Local energies for Rydberg atoms with blockade on a graph of six sites and eight bonds

The bonds ⟨ij⟩ are 1–2, 1–3, 2–3, 2–4, 3–5, 4–5, 4–6, 5–6. Each atom is 0 or 1 (excited, at energy δ), and bonded atoms are never both excited. Each allowed flip has amplitude −g. Enclose the lowest eigenvalue E₀ for
  (a) g = 1; δ = −4
  (b) g = 2; δ = −4 on sites 1, 6 and −1 elsewhere
  (c) g = 1; δ = 4

Bounds are rounded outwards (lower ones down, upper ones up). Percentages come from the rounded numbers as printed.

(a) No off-diagonal element is positive, so by Perron–Frobenius some ground state is nonnegative and has every symmetry. Up to the site permutations (2 3)(4 5) and (1 6)(2 4)(3 5), the amplitudes (with their weights) are ψ₁ on 000000 (1), ψ₂ on 100000 (2), ψ₃ on 010000 (4), ψ₄ on 100100 (4), ψ₅ on 100001 (1), ψ₆ on 010010 (2). The weight w counts the configurations that share an amplitude. H is symmetric for the squared norm Σ wψ², and ⟨H⟩ = Σ wψ(Hψ)/Σ wψ². On the amplitudes, H acts as
  (Hψ)₁ = −2ψ₂ − 4ψ₃
  (Hψ)₂ = −ψ₁ − 4ψ₂ − 2ψ₄ − ψ₅
  (Hψ)₃ = −ψ₁ − 4ψ₃ − ψ₄ − ψ₆
  (Hψ)₄ = −ψ₂ − ψ₃ − 8ψ₄
  (Hψ)₅ = −2ψ₂ − 8ψ₅
  (Hψ)₆ = −2ψ₃ − 8ψ₆
The row sums are −6, −8, −7, −10, −10, −10, so E₀ ≥ −10 (Gershgorin).

For any positive ψ, the lowest level is a weighted average of the entry-by-entry ratios Hψ/ψ, as the overlap of ψ with that nonnegative ground state shows. So the least ratio is a lower bound (Barta), while ⟨H⟩ is an upper bound. ψ = (2, 3, 2, 4, 5, 4) gives Hψ = (−14, −27, −18, −37, −46, −36), with ratios −7, −9, −9, −9.25, −9.2, −9. The least gives E₀ ≥ −37/4 = −9.25, and ⟨H⟩ = (−28 − 162 − 144 − 592 − 230 − 288)/(4 + 18 + 16 + 64 + 25 + 32) = −1444/159 ≤ −9.0817.

ψ = (5, 10, 6, 14, 18, 11) gives Hψ = (−44, −91, −54, −128, −164, −100), with ratios of about −8.8, −9.1, −9, −9.14, −9.11, −9.09. The least gives E₀ ≥ −64/7 ≥ −9.1429, and ⟨H⟩ = (−220 − 1820 − 1296 − 7168 − 2952 − 2200)/(25 + 200 + 144 + 784 + 324 + 242) ≤ −9.1076.

ψ = (21, 43, 25, 61, 77, 45) gives Hψ = (−186, −392, −227, −556, −702, −410), with ratios of about −8.86, −9.12, −9.08, −9.11, −9.12, −9.11. The least gives E₀ ≥ −702/77 ≥ −9.1169, and ⟨H⟩ = (−3906 − 33712 − 22700 − 135664 − 54054 − 36900)/(441 + 3698 + 2500 + 14884 + 5929 + 4050) ≤ −9.1085.

Hence −9.1169 ≤ E₀ ≤ −9.1085, a gap of 0.76% of the trial energy's depth below the best unsymmetrized configuration (at −8). Numerically (uncertified) E₀ ≈ −9.10867, so the lower bound has 98% of the slack.

(b) Now
  (Hψ)₁ = −4ψ₂ − 8ψ₃
  (Hψ)₂ = −2ψ₁ − 4ψ₂ − 4ψ₄ − 2ψ₅
  (Hψ)₃ = −2ψ₁ − ψ₃ − 2ψ₄ − 2ψ₆
  (Hψ)₄ = −2ψ₂ − 2ψ₃ − 5ψ₄
  (Hψ)₅ = −4ψ₂ − 8ψ₅
  (Hψ)₆ = −4ψ₃ − 2ψ₆
The row sums are −12, −12, −7, −9, −12, −6, so E₀ ≥ −12.

ψ = (2, 2, 1, 1, 3, 1) gives Hψ = (−16, −22, −9, −11, −32, −6), with ratios of about −8, −11, −9, −11, −10.67, −6. The least gives E₀ ≥ −11, and ⟨H⟩ = (−32 − 88 − 36 − 44 − 96 − 12)/(4 + 8 + 4 + 4 + 9 + 2) = −308/31 ≤ −9.9354.

ψ = (8, 12, 4, 6, 19, 2) gives Hψ = (−80, −126, −36, −62, −200, −20), with ratios of about −10, −10.5, −9, −10.33, −10.53, −10. The least gives E₀ ≥ −200/19 ≥ −10.5264, and ⟨H⟩ = (−640 − 3024 − 576 − 1488 − 3800 − 80)/(64 + 288 + 64 + 144 + 361 + 8) = −9608/929 ≤ −10.3423.

ψ = (25, 43, 11, 20, 72, 6) gives Hψ = (−260, −446, −113, −208, −748, −56), with ratios of about −10.4, −10.37, −10.27, −10.4, −10.39, −9.33. The least gives E₀ ≥ −52/5 = −10.4, and ⟨H⟩ = (−6500 − 38356 − 4972 − 16640 − 53856 − 672)/(625 + 3698 + 484 + 1600 + 5184 + 72) ≤ −10.3743.

Hence −10.4 ≤ E₀ ≤ −10.3743, a gap of 1.1% of the trial energy's depth below the best unsymmetrized configuration (at −8). Numerically E₀ ≈ −10.3755, so the lower bound has 95% of the slack.

(c) Now
  (Hψ)₁ = −2ψ₂ − 4ψ₃
  (Hψ)₂ = −ψ₁ + 4ψ₂ − 2ψ₄ − ψ₅
  (Hψ)₃ = −ψ₁ + 4ψ₃ − ψ₄ − ψ₆
  (Hψ)₄ = −ψ₂ − ψ₃ + 8ψ₄
  (Hψ)₅ = −2ψ₂ + 8ψ₅
  (Hψ)₆ = −2ψ₃ + 8ψ₆
The row sums are −6, 0, 1, 6, 6, 6, so E₀ ≥ −6.

ψ = (3, 1, 1, 1, 1, 1) gives Hψ = (−6, −2, −1, 6, 6, 6), with ratios −2, −2, −1, 6, 6, 6. The least gives E₀ ≥ −2, and ⟨H⟩ = (−18 − 4 − 4 + 24 + 6 + 12)/(9 + 2 + 4 + 4 + 1 + 2) = 8/11 ≤ 0.7273.

ψ = (18, 4, 4, 1, 1, 1) gives Hψ = (−24, −5, −4, 0, 0, 0), with ratios of about −1.33, −1.25, −1, 0, 0, 0. The least gives E₀ ≥ −4/3 ≥ −1.3334, and ⟨H⟩ = (−432 − 40 − 64)/(324 + 32 + 64 + 4 + 1 + 2) = −536/427 ≤ −1.2552.

ψ = (87, 19, 18, 4, 5, 4) gives Hψ = (−110, −24, −23, −5, 2, −4), with ratios of about −1.26, −1.26, −1.28, −1.25, 0.4, −1. The least gives E₀ ≥ −23/18 ≥ −1.2778, and ⟨H⟩ = (−9570 − 912 − 1656 − 80 + 10 − 32)/(7569 + 722 + 1296 + 64 + 25 + 32) = −1020/809 ≤ −1.2608.

Hence −1.2778 ≤ E₀ ≤ −1.2608, a gap of 1.3% of the trial energy's depth below the best unsymmetrized configuration (at 0). Numerically E₀ ≈ −1.2616, so the lower bound has 95% of the slack.